Magnetization steps of spins 3/2 on a triangle with a dangling site on each vertex

All 6 sites have spin s = 3/2. H = Σ J Sᵢ·Sⱼ over 6 bonds:
J = 1 on 1–2, 1–3, 1–4, 2–3, 2–5, 3–6
Bound the lowest energy E(S) of each total spin. With M the total Sᶻ, which M are provably the ground state's in H − hM?

Bounds on E(S) are rounded outwards (lower ones down, upper ones up), and the largest ε is rounded up. Gaps, steps and percentages come from the printed numbers.

The polarized state has E(9) = 6×2.25 = 13.5. A magnon Σ uᵢS⁻ᵢ lowers this by ε if εuᵢ = Σⱼ J sⱼ(uᵢ − uⱼ). Here Σⱼ J sⱼ is 4.5 on {1,2,3} and 1.5 on {4,5,6}, which leads to ε(ε − 3)(ε² − (15/2)ε + 27/4)² = 0. The largest ε is the top root of ε² − (15/2)ε + 27/4, just under 6.4542 (2-fold). With each spin split into 2s spins 1/2, magnons are bosons whose hard cores and SᶻSᶻ repulsion (J > 0) only raise the energy, so E(9 − k) ≥ 13.5 − 6.4542k, and ε is the saturation field.

For S = 6, split H − 3.5M into solvable pieces, whose minima add up to a lower bound. S(A) sums the spins on the sites A, and a ⊗ b → c gives the sizes of two spins and of their sum. M′ is a piece's own M:
  S₁·S₄ − 2M′ is least at 3/2 ⊗ 3/2 → 1: −2.75 − 2×1 = −4.75; likewise S₂·S₅ and S₃·S₆
  0.5 S(1,2,3)² − 1.5M′ is least at spin 1/2: 0.5×0.75 − 1.5×(1/2) = −0.375
The pieces' fields total 2 + 1.5 = 3.5 on 1, 2, 3; 2 on 4, 5, 6. The field missing on single spins costs at most 3×1.5×(3/2) = 6.75. Subtract the squares' s(s+1) terms, 5.625. The sum is −3×4.75 − 0.375 − 6.75 − 5.625 = −27, so at M = S, E(S) ≥ −27 + 3.5S.

A moment bound minimizes ⟨H⟩ requiring only ⟨O†O⟩ ≥ 0 for spin polynomials O of a given degree (at degree 3, scalars and vectors on connected sites), and that S² acts as S(S+1) in the moments used. From degree 2 it also uses two facts about a sector's lowest state: ⟨[H, Sᵢ·Sⱼ×Sₖ]⟩ = 0, and ⟨[O, [H, O]]⟩ ≥ 0 for O = Σ c Sᵢ·Sⱼ. At S = 6 the sizes are 4 (<0.1 s), 30 (<0.1 s) and 71 (<0.1 s) moments. Certified bounds on E(S), with the pieces retuned for each S:
S | multiplets | magnons ≥ | pieces ≥ | degree 1 ≥ | degree 2 ≥ | degree 3 ≥ | trial ≤
8 | 5 | 7.045 | 6.000 | 1.170 | 6.955 | 7.042 | 7.046
7 | 15 | 0.591 | −0.500 | −3.674 | 1.373 | 1.460 | 1.578
6 | 35 | −5.863 | −6.000 | −7.610 | −3.260 | −3.116 | −2.950
5 | 64 | −12.317 | −9.500 | −10.696 | −6.967 | −6.758 | −6.478
4 | 96 | −18.771 | −11.500 | −13.018 | −9.785 | −9.526 | −9.176
3 | 120 | −25.226 | −13.500 | −14.689 | −11.777 | −11.519 | −11.217
2 | 120 | −31.680 | −14.500 | −15.830 | −13.066 | −12.859 | −12.502
1 | 90 | −38.134 | −15.500 | −16.537 | −13.812 | −13.645 | −13.350
0 | 34 | −44.588 | −16.500 | −16.876 | −14.152 | −13.992 | −13.983

Relative to the spectrum's width, about 13.5 + 13.983 = 27.483, the worst gaps to the trial energies are 111% for magnons (at S = 0), 11% for pieces (at S = 6), 21% for degree 1 (at S = 8), 2.2% for degree 2 (at S = 4) and 1.3% for degree 3 (at S = 2).

M = S is lowest wherever its trial energy − hS is below the lower bound − hS′ of every other spin S′. That proves these steps below saturation:
  M = 0 between h = 0 and −13.645 + 13.983 = 0.338
  M = 3 between h = −11.217 + 12.859 = 1.642 and −9.526 + 11.217 = 1.691
  M = 4 between h = −9.176 + 11.519 = 2.343 and −6.758 + 9.176 = 2.418
  M = 5 between h = −6.478 + 9.526 = 3.048 and −3.116 + 6.478 = 3.362
  M = 6 between h = −2.95 + 6.758 = 3.808 and 1.46 + 2.95 = 4.41
  M = 7 between h = 1.578 + 3.116 = 4.694 and 7.045 − 1.578 = 5.467
  M = 8 between h = 7.046 − 1.46 = 5.586 and 13.5 − 7.046 = 6.454
The widest of these, at 8/9 of the full M, spans 13% of the saturation field. The table leaves M = 1 and 2 undecided.